The vorticity at which a superconducting ring nucleates in a non-uniform field

The linearized Ginzburg–Landau operator H = (−i∇ − A)² acts on the continuum ring 1/3 < r < 1, with ∂ψ/∂r = 0 at r = 1/3 and ∂ψ/∂r = 0 at r = 1. The field is B = 4 − 16r², in the hole too, so A_φ = 2r − 4r³. Which angular factor e^(imφ) has the lowest level E, and what is E?

Bounds are rounded outwards (lower ones down, upper ones up). Gaps come from the printed numbers.

The enclosed flux is Φ = 2r² − 4r⁴ quanta, and sector m has the potential (m − Φ)²/r². Since −2 ≤ Φ ≤ 0.25, any m < −2 or m > 1 has a higher potential everywhere than the nearer of those two, and can't be lowest. Put r = 1/3 + (2/3)x and call the radial function f(x). For f > 0 obeying the boundary conditions, a sector's lowest level lies within the range of Hf/f (Barta). When its numerator and denominator are expanded in x^j(1 − x)^(n − j), with n the larger degree, Hf/f is a weighted mean of the ratios of their coefficients. Numerical solutions suggest separating the sectors at 1.7.

m = 0: Hf = [−(6561 + 13122x)f″ − 13122f′ + (784 + 2912x − 2112x² − 17792x³ − 10240x⁴ + 24576x⁵ + 28672x⁶ + 8192x⁷)f]/(2916 + 5832x), with f′(1) = 0 and f′(0) = 0.
  f = 9 − x² − 2x³ + 2x⁴, f′ = −2x − 6x² + 8x³,
  Hf/f = (10089 + 78714x + 29470x² − 292256x³ − 47152x⁴ + 124512x⁵ + 149824x⁶ + 17024x⁷ − 49152x⁸ − 8192x⁹ + 20480x¹⁰ + 8192x¹¹)/(13122 + 26244x − 1458x² − 5832x³ − 2916x⁴ + 5832x⁵).
The ratios are 10089/13122 ≈ 0.77, 189693/170586 ≈ 1.11, 1371505/982692 ≈ 1.40, 5179789/3327156 ≈ 1.56, 11450770/7377480 ≈ 1.55, 15277818/11273256 ≈ 1.36, 11750634/12139308 ≈ 0.97, 4098114/9234972 ≈ 0.44, −423387/4879926 ≈ −0.09, −702999/1713150 ≈ −0.41, −83835/361584 ≈ −0.23, 41553/34992 ≈ 1.19, all below 1.7.

m = −2: Hf = [−(6561 + 26244x + 26244x²)f″ − (13122 + 26244x)f′ + (123904 + 56320x − 27392x² − 187904x³ − 128768x⁴ + 4096x⁵ + 77824x⁶ + 65536x⁷ + 16384x⁸)f]/(2916 + 11664x + 11664x²).
  f = 1 + 6x² − 4x³, f′ = 12x − 12x²,
  Hf/f = (11293 − 64652x + 218374x² + 149796x³ − 129600x⁴ − 253440x⁵ + 14208x⁶ + 151296x⁷ + 116736x⁸ + 20480x⁹ − 40960x¹⁰ − 16384x¹¹)/(729 + 2916x + 7290x² + 14580x³ + 5832x⁴ − 11664x⁵).
The ratios are 11293/729 ≈ 15.49, 59571/10935 ≈ 5.45, 192969/76545 ≈ 2.52, 1069167/331695 ≈ 3.22, 4898682/975402 ≈ 5.02, 13017510/1998918 ≈ 6.51, 20600730/2859138 ≈ 7.21, 20035350/2821230 ≈ 7.10, 12096297/1869885 ≈ 6.47, 4664871/789507 ≈ 5.91, 1240029/190269 ≈ 6.52, 177147/19683 ≈ 9.00, all above 1.7.

m = −1: Hf = [−(6561 + 26244x + 26244x²)f″ − (13122 + 26244x)f′ + (36100 + 30400x − 11840x² − 104960x³ − 87296x⁴ + 4096x⁵ + 77824x⁶ + 65536x⁷ + 16384x⁸)f]/(2916 + 11664x + 11664x²).
  f = 5 + 10x² − 15x³ + 13x⁴ − 9x⁵ + 3x⁶, f′ = 20x − 45x² + 52x³ − 45x⁴ + 18x⁵,
  Hf/f = (24640 − 22415x + 590487x² − 407394x³ − 638206x⁴ + 1262762x⁵ − 1031506x⁶ + 255680x⁷ + 286496x⁸ + 6016x⁹ − 53120x¹⁰ − 40960x¹¹ − 71680x¹² + 24576x¹³ + 24576x¹⁴)/(7290 + 29160x + 43740x² + 36450x³ − 10206x⁴ − 24786x⁵ + 27702x⁶ − 34992x⁷ + 17496x⁸).
The ratios are 24640/7290 ≈ 3.38, 322545/131220 ≈ 2.46, 2541332/1086210 ≈ 2.34, 13899040/5489370 ≈ 2.53, 52106552/18914634 ≈ 2.75, 135683727/46944684 ≈ 2.89, 251830952/86431698 ≈ 2.91, 340204368/119798028 ≈ 2.84, 338166576/125509014 ≈ 2.69, 247540887/98831988 ≈ 2.50, 132591492/57537054 ≈ 2.30, 51453792/24000138 ≈ 2.14, 14130936/6781158 ≈ 2.08, 2473497/1163484 ≈ 2.13, 209952/91854 ≈ 2.29, all above 1.7.

m = 1: Hf = [−(6561 + 26244x + 26244x²)f″ − (13122 + 26244x)f′ + (17956 − 21440x + 19264x² + 60928x³ − 4352x⁴ + 4096x⁵ + 77824x⁶ + 65536x⁷ + 16384x⁸)f]/(2916 + 11664x + 11664x²).
  f = 5 − 4x³ + 3x⁴, f′ = −12x² + 12x³,
  Hf/f = (22445 + 12566x + 161861x² + 18838x³ − 285461x⁴ − 30224x⁵ + 50800x⁶ + 131968x⁷ + 13120x⁸ − 74752x⁹ − 7168x¹⁰ + 32768x¹¹ + 12288x¹²)/(3645 + 14580x + 14580x² − 2916x³ − 9477x⁴ − 2916x⁵ + 8748x⁶).
The ratios are 22445/3645 ≈ 6.16, 281906/58320 ≈ 4.83, 1781457/415530 ≈ 4.29, 7266478/1746684 ≈ 4.16, 20351491/4830354 ≈ 4.21, 39710796/9264132 ≈ 4.29, 53964198/12643776 ≈ 4.27, 50560740/12390084 ≈ 4.08, 32016303/8675829 ≈ 3.69, 13286754/4254444 ≈ 3.12, 3435777/1398222 ≈ 2.46, 511758/279936 ≈ 1.83, 59049/26244 ≈ 2.25, all above 1.7.

So the ground state has m = 0. Polynomials fitted to flatten Hf/f about the numerical energies, checked exactly, for it and for m = −1, which lies about 1.71 higher:
degree | E ≥ | E ≤ | m = −1 level ≥ | ≤ | E's gap/splitting | seconds
3 | −0.2 | 2.7 | 1.2 | 5.7 | 1.7 | 0.01
4 | 0.1 | 1.4 | 1.8 | 3.2 | 0.76 | 0.02
6 | 0.695 | 0.728 | 2.29 | 2.57 | 0.019 | 0.02
8 | 0.7093 | 0.7125 | 2.404 | 2.442 | 0.0019 | 0.03
11 | 0.710832 | 0.710862 | 2.4218 | 2.4231 | 1.8e-5 | 0.04
15 | 0.710847042 | 0.710847090 | 2.422425 | 2.422437 | 2.8e-8 | 0.06

The candidate sectors' lowest levels are about 6.943 (m = −2), 2.422 (m = −1), 0.711 (m = 0) and 3.578 (m = 1).

The lowest sector as B is scaled:
factor | m | lower | upper
0.3 | 0 | 0.0655 | 0.0656
0.55 | 0 | 0.2190 | 0.2191
0.85 | 0 | 0.5173 | 0.5174
1 | 0 | 0.7108 | 0.7109
1.1 | 0 | 0.8554 | 0.8555